Ising model on the half-garnet lattice, with J₁ and Y

The infinite half-garnet lattice has sites (3,0,−2), (2,1,0), (−2,3,0), (0,2,1), (1,0,2), (0,−2,3), repeated with periods (4,4,4), (4,−4,4) and (−4,4,4), with metric R² = x² + y² + z². Each site has a spin σ = ±1, and H = Σ J σᵢσⱼ + Σ Y σᵢσⱼσₖσₗ, counting each pair once, with couplings labelled by symmetry class. Y acts on every image of the tetrahedron (2,1,0), (−2,3,0), (0,2,1), (1,0,2) (4 per site).

class | R² | example | pairs per site
1 | 6 | (2,1,0) to (0,2,1) | 2

Bound the ground-state energy per site, E₀, for (J₁, Y) = (4, 1), (−2, 1) and (3, −1).

With spatial averages C = ⟨σᵢσⱼ⟩ and U = ⟨σᵢσⱼσₖσₗ⟩, the energy per site is E = 2J₁C₁ + 4YU. An inequality that holds in every state of a small cluster can be averaged over all the cluster's symmetry images. That makes it a linear constraint on these moments in any configuration, periodic or not. Below, a, b, c, … are the values on a cluster's sites, in order, and brackets give the classes of their pairs. Each step adds a constraint that the last optimum violates, and minimizes E again. The steps were picked from a wider search, with the final certificate known.

For (4, 1), E = 8C₁ + 4U. Term by term, E ≥ −12 at the moments (C₁, U) = (−1, −1).
On the equilateral triangle a (2,1,0), b (0,2,1), c (1,0,2) [all pairs in class 1], ⟨(a+b+c)²⟩ = 3 + 6C₁ ≥ 1, as the sum is odd, so L₁ = 1 + 3C₁ ≥ 0. It was −2 at the last optimum; now linear programming gives E ≥ −20/3 at (−1/3, −1).
On the tetrahedron a (2,1,0), b (−2,3,0), c (0,2,1), d (1,0,2), add these lines, whose means follow the arrows:
  ad + bc → 2C₁
  abcd → U
Over 2⁴ states the least sum is −1, so L₂ = 1 + 2C₁ + U ≥ 0. It was −2/3; now E ≥ −4 at (−1/3, −1/3).
The certificate is E + 4 = 4L₂, in which no term is negative. From above, a search of periodic cells suggests σ = −1 only where x ≡ 1 mod 2 (6-site cell). Per cell 8 of 12 pairs are antiparallel, which matches the optimum, so E₀ = −4.
Relative to the ordering energy (a uniformly random configuration’s energy minus this one’s), 4, the gap went 200%, 67%, 0, and dropping one constraint reopens it to 67% (L₂). For general couplings the multipliers are (2J₁ − 8Y)/3 on L₁ and 4Y on L₂. Varying Y alone, the proof holds for 0 ≤ Y ≤ 1. Below 0 the structure is beaten by σ = −1 only where y ≡ 0, 3 mod 4 (6-site cell), with moments (−1/3, 1/3).

For (−2, 1), E = −4C₁ + 4U. With L₁ and L₂, E ≥ −8 at (1, −1).
On the sites of L₂, add:
  −(ad + bc) → −2C₁
  abcd → U
Over 2⁴ states the least sum is −1, so L₃ = 1 − 2C₁ + U ≥ 0. It was −2; now E ≥ −4 at (0, −1).
On a (3,0,−2), b (4,2,−1), c (2,1,0), d (0,2,1), e (1,0,2), add:
  ab + de → 2C₁
  abcd + abce + acde + bcde → 4U
Over 2⁵ states the least sum is −2, so L₄ = 1 + C₁ + 2U ≥ 0. It was −1; now E ≥ −16/5 at (1/5, −3/5).
The certificate is E + 16/5 = (12/5)L₃ + (4/5)L₄. Take σ = +1 only at (3,0,−10), (2,7,−4), (12,2,−1), (−14,1,0), (−6,1,0), (6,3,0), (0,2,1), (0,10,1), (−7,8,2), (0,−10,3), (8,−2,3), (−5,0,6), (3,0,6), (2,−1,12), (1,0,18), with periods (4,4,4), (16,0,−16), (0,16,−16) (72-site cell). Per cell 60 of 144 pairs are antiparallel, and the moments are (1/6, −7/12), so −16/5 ≤ E₀ ≤ −3. The gap, (12/5)·(1/12) = 1/5, comes from L₃ = 1/12. The search did not close it.
Relative to the ordering energy, 3, the gap went 167%, 33%, 6.7%, and dropping one constraint widens it to 167% (L₃) or 33% (L₄). The simpler choice of σ = −1 only at (−10,3,0), (6,3,0), (0,2,1), (1,8,2), (3,0,6), (0,−2,11), with periods (4,4,4), (8,0,−8), (4,−12,12) (30-site cell) has moments (1/5, −8/15), so the certificate's nonzero terms are L₃ = 1/15 and L₄ = 2/15, and it lies (12/5)·(1/15) + (4/5)·(2/15) = 4/15 above the lower bound.

For (3, −1), E = 6C₁ − 4U. With L₁ to L₄, E ≥ −6 at (−1/3, 1).
On the sites of L₄, add:
  ab + de → 2C₁
  −(abcd + abce + acde + bcde) → −4U
Over 2⁵ states the least sum is −2, so L₅ = 1 + C₁ − 2U ≥ 0. It was −4/3; now E ≥ −10/3 at (−1/3, 1/3).
The certificate is E + 10/3 = (4/3)L₁ + 2L₅. Take σ = −1 only where y ≡ 0, 3 mod 4 (6-site cell). Per cell 8 of 12 pairs are antiparallel, which matches the optimum, so E₀ = −10/3.
Relative to the ordering energy, 10/3, the gap went 80%, 0, and dropping one constraint reopens it to 32% (L₁) or 80% (L₅). For general couplings the multipliers are (2J₁ + 2Y)/3 on L₁ and −2Y on L₅. Varying Y alone, the proof holds for −3 ≤ Y ≤ 0. Below −3 the structure is beaten by σ = +1 everywhere, with moments (1, 1). Above 0 it is beaten by σ = −1 only where x ≡ 1 mod 2 (6-site cell), with moments (−1/3, −1/3).

The searches whose results were kept took 1 s.